Building Bazley's bound for ¹A′, ³A′ and ³A″ in He₂H³⁺ (triangle with sides R and 3R/2 at 90°, R = 1.25 bohr)

Two electrons move in the continuum around fixed nuclei: He(1) is a distance R from He(2) and H is 3R/2 from it, at an angle of 90°, where R = 1.25. In atomic units Ĥ = h₁ + h₂ + 1/r₁₂, with h = −∇²/2 − 2/r_He(1) − 2/r_He(2) − 1/r_H. Energies omit the nuclear repulsion, 4/1.25 + 2/1.875 + 2/2.253 ≈ 5.154. The point group is Cs, with He(1) at (0.84, 0, 0), He(2) at (−0.28, −0.56, 0) and H at (−1.12, 1.12, 0). In each of the sectors ¹A′ (totally symmetric), ³A′ and ³A″ (transforming like z), the levels are E₀ ≤ E₁ ≤ …, with each multiplet counted once. Which configurations carry the lower bound on E₀?

Bounds are rounded outwards (lower ones down, upper ones up). Gaps and percentages come from the printed numbers.

The states of h below −0.62 are counted by the eigenvalues above 1 of its Birman–Schwinger kernel. Expanding that in 1950 Sturmians, with a bound on the rest, shows that eigenvalue number 30 is at most 0.964, so there are only 29: 19×a′ + 10×a″. Gaussian orbitals |i⟩ approximate those, and 5×a′ + 2×a″ more, marked °, allow for correlation. Bounds on their residuals prove h ≥ Σ eᵢ|i⟩⟨i| − 0.62(1 − P), where P projects on all 36. These are the main ones used below, with their radius about the centre of charge, their mean inverse distance from each kind of centre (which shows where they sit) and their e:

orbital | √⟨r²⟩ | ⟨1/r_He(1)⟩ | ⟨1/r_He(2)⟩ | ⟨1/r_H⟩ | e
1a′ | 0.936 | 1.46 | 1.56 | 0.51 | −4.482
2a′ | 1.17 | 1.52 | 1.41 | 0.49 | −3.254
3a′ | 1.62 | 0.60 | 0.72 | 1.07 | −2.410
1a″ | 1.65 | 0.71 | 0.74 | 0.47 | −2.080
4a′ | 2.2 | 0.61 | 0.67 | 0.47 | −1.786
5a′ | 2.3 | 0.63 | 0.49 | 0.61 | −1.515
6a′ | 2.3 | 0.55 | 0.60 | 0.53 | −1.453
2a″ | 2.5 | 0.50 | 0.48 | 0.45 | −1.301
4a″ | 3.5 | 0.38 | 0.39 | 0.30 | −1.062
10a′ | 4.2 | 0.33 | 0.36 | 0.28 | −0.939
10a″ | 6.0 | 0.24 | 0.24 | 0.20 | −0.640
20a′° | 2.7 | 0.75 | 0.97 | 0.55 | −0.463
22a′° | 2.7 | 0.80 | 0.94 | 0.74 | −0.271
12a″° | 3.0 | 0.73 | 0.90 | 0.41 | −0.091

Without repulsion a configuration has its bare energy, the sum of its e. A state with an electron outside P is only known to lie above −4.482 − 0.62 = −5.102, a ceiling on every bound from these orbitals. Bazley's projection restores part of the repulsion: by Cauchy–Schwarz, 1/r₁₂ is at least the operator that is (Q r₁₂ Q)⁻¹ on a set Q of configurations and 0 elsewhere, so that replacement lowers every level. A bound is set either by an eigenvalue of the matrix inside Q or by something left outside. Q starts from the lowest configuration. Each later step adds the lowest one outside if that holds the bound down, and otherwise the one that gains most at that step. The first few give a certificate: with their bare energies D on a diagonal and a rounded matrix M ≥ Q r₁₂ Q, completing squares in D + M⁻¹ − x leaves as many negative ones as there are eigenvalues below x. That is done with the exact M⁻¹ and shown rounded, without terms under 0.0005, and rounding M and x can leave it a little below the table's row for the same configurations. The conclusions use each table's last row, and not these short certificates.

¹A′ has 24·25/2 (a′⊗a′) + 12·13/2 (a″⊗a″) = 378 configurations. From above, 256 correlated Gaussians give −7.8880, which leaves 1.0760 to recover from bare (1a′)².

added to Q | its bare energy | bound set by | E₀ ≥ | recovered
(1a′)² | −4.482 − 4.482 = −8.964 | Q's matrix | −8.072 | 82.9%
(2a′)² | −3.254 − 3.254 = −6.508 | Q's matrix | −8.039 | 86.0%
1a′ 4a′ | −4.482 − 1.786 = −6.268 | Q's matrix | −8.023 | 87.5%
1a′ 20a′° | −4.482 − 0.463 = −4.945 | Q's matrix | −8.016 | 88.1%
1a′ 10a′ | −4.482 − 0.939 = −5.421 | Q's matrix | −8.007 | 88.9%
1a′ 5a′ | −4.482 − 1.515 = −5.997 | Q's matrix | −8.003 | 89.3%
1a′ 3a′ | −4.482 − 2.410 = −6.892 | Q's matrix | −8.000 | 89.6%
all 378 |  | Q's matrix | −7.944 | 94.8%

For the first three, with x = −8.025:

rows of M | rows of M⁻¹, to four decimals | diagonal of D + M⁻¹ − x
1.121  −0.285  −0.233 | 0.9603  0.1870  0.0995 | 0.0213
−0.285  1.412  0.097 | 0.1870  0.7469  −0.0140 | 2.2639
−0.233  0.097  2.067 | 0.0995  −0.0140  0.4957 | 2.2527

The quadratic form is about 2.264(v₂ + 0.083v₁ − 0.006v₃)² + 2.253(v₃ + 0.045v₁)² + 0.0013v₁². Outside Q nothing is below 1a′ 2a′ at −7.736, so E₀ ≥ −8.025, against the table's −8.023.

³A′ has 24·23/2 (a′⊗a′) + 12·11/2 (a″⊗a″) = 342 configurations. From above, 256 correlated Gaussians give −7.0265, which leaves 0.7095 to recover from bare 1a′ 2a′.

added to Q | its bare energy | bound set by | E₀ ≥ | recovered
1a′ 2a′ | −4.482 − 3.254 = −7.736 | Q's matrix | −7.100 | 89.6%
2a′ 4a′ | −3.254 − 1.786 = −5.040 | Q's matrix | −7.093 | 90.6%
2a′ 20a′° | −3.254 − 0.463 = −3.717 | Q's matrix | −7.090 | 91.1%
2a′ 10a′ | −3.254 − 0.939 = −4.193 | Q's matrix | −7.086 | 91.6%
2a′ 6a′ | −3.254 − 1.453 = −4.707 | Q's matrix | −7.083 | 92.0%
2a′ 5a′ | −3.254 − 1.515 = −4.769 | Q's matrix | −7.080 | 92.5%
2a′ 22a′° | −3.254 − 0.271 = −3.525 | Q's matrix | −7.077 | 92.9%
all 342 |  | Q's matrix | −7.043 | 97.7%

For the first three, with x = −7.091:

rows of M | rows of M⁻¹, to four decimals | diagonal of D + M⁻¹ − x
1.573  −0.215  −0.129 | 0.6484  0.0675  0.0423 | 0.0034
−0.215  2.249  −0.295 | 0.0675  0.4588  0.0588 | 2.5098
−0.129  −0.295  2.450 | 0.0423  0.0588  0.4175 | 3.7915

The quadratic form is about 3.791(v₃ + 0.011v₁ + 0.016v₂)² + 2.509(v₂ + 0.027v₁)² + 0.0012v₁². Outside Q nothing is below 1a′ 3a′ at −6.892, so E₀ ≥ −7.091, against the table's −7.090.

³A″ has 24·12 (a′⊗a″) = 288 configurations. From above, 256 correlated Gaussians give −5.9508, which leaves 0.6112 to recover from bare 1a′ 1a″.

added to Q | its bare energy | bound set by | E₀ ≥ | recovered
1a′ 1a″ | −4.482 − 2.080 = −6.562 | Q's matrix | −6.012 | 90.0%
1a′ 4a″ | −4.482 − 1.062 = −5.544 | Q's matrix | −6.003 | 91.5%
1a″ 4a′ | −2.080 − 1.786 = −3.866 | Q's matrix | −5.998 | 92.3%
1a′ 12a″° | −4.482 − 0.091 = −4.573 | Q's matrix | −5.995 | 92.8%
1a′ 10a″ | −4.482 − 0.640 = −5.122 | Q's matrix | −5.990 | 93.6%
2a′ 2a″ | −3.254 − 1.301 = −4.555 | Q's matrix | −5.988 | 93.9%
1a″ 5a′ | −2.080 − 1.515 = −3.595 | Q's matrix | −5.986 | 94.2%
all 288 |  | Q's matrix | −5.964 | 97.8%

For the first three, with x = −5.999:

rows of M | rows of M⁻¹, to four decimals | diagonal of D + M⁻¹ − x
1.818  −0.403  −0.222 | 0.5708  0.0679  0.0469 | 0.0078
−0.403  3.346  0.058 | 0.0679  0.3071  −0.0010 | 0.7621
−0.222  0.058  2.619 | 0.0469  −0.0010  0.3858 | 2.5188

The quadratic form is about 2.519(v₃ + 0.019v₁)² + 0.762(v₂ + 0.089v₁)² + 0.0009v₁². Outside Q nothing is below 1a′ 2a″ at −5.783, so E₀ ≥ −5.999, against the table's −5.998.

Taking out of the full Q every configuration with an orbital of one symmetry lowers the bounds by:

orbitals | ¹A′ | ³A′ | ³A″
a′ | 1.020 (to bare (1a′)²) | 0.693 (to bare 1a′ 2a′) | 0.598 (to bare 1a′ 1a″)
a″ | 0.013 | 0.003 | 0.598 (to bare 1a′ 1a″)

The full bounds took 15 s. In the vector that attains each (uncertified), the slack comes from the projected repulsion and from replacing h by e. Those two parts reach from the unrounded bound up to that vector's own true energy, and so need not add up to the gap to the Gaussians' upper bound. That gap is also given relative to the ionization energy (the ion's ground energy, from a separate trial function, less this level's upper bound: −4.480 + 7.888 = 3.408 for ¹A′, −4.480 + 7.026 = 2.546 for ³A′, −4.480 + 5.950 = 1.470 for ³A″).

sector | leading weights | true − projected repulsion | ⟨h₁ + h₂⟩ − bare | gap
¹A′ | (1a′)² 0.978, (2a′)² 0.010, 1a′ 4a′ 0.0042 | 1.0177 − 0.9593 = 0.0584 | 0.0070 | 0.0560 (1.6%)
³A′ | 1a′ 2a′ 0.993 | 0.6863 − 0.6758 = 0.0105 | 0.0073 | 0.0165 (0.65%)
³A″ | 1a′ 1a″ 0.976, 1a′ 4a″ 0.014, 1a′ 3a″ 0.0020 | 0.5790 − 0.5682 = 0.0108 | 0.0050 | 0.0132 (0.90%)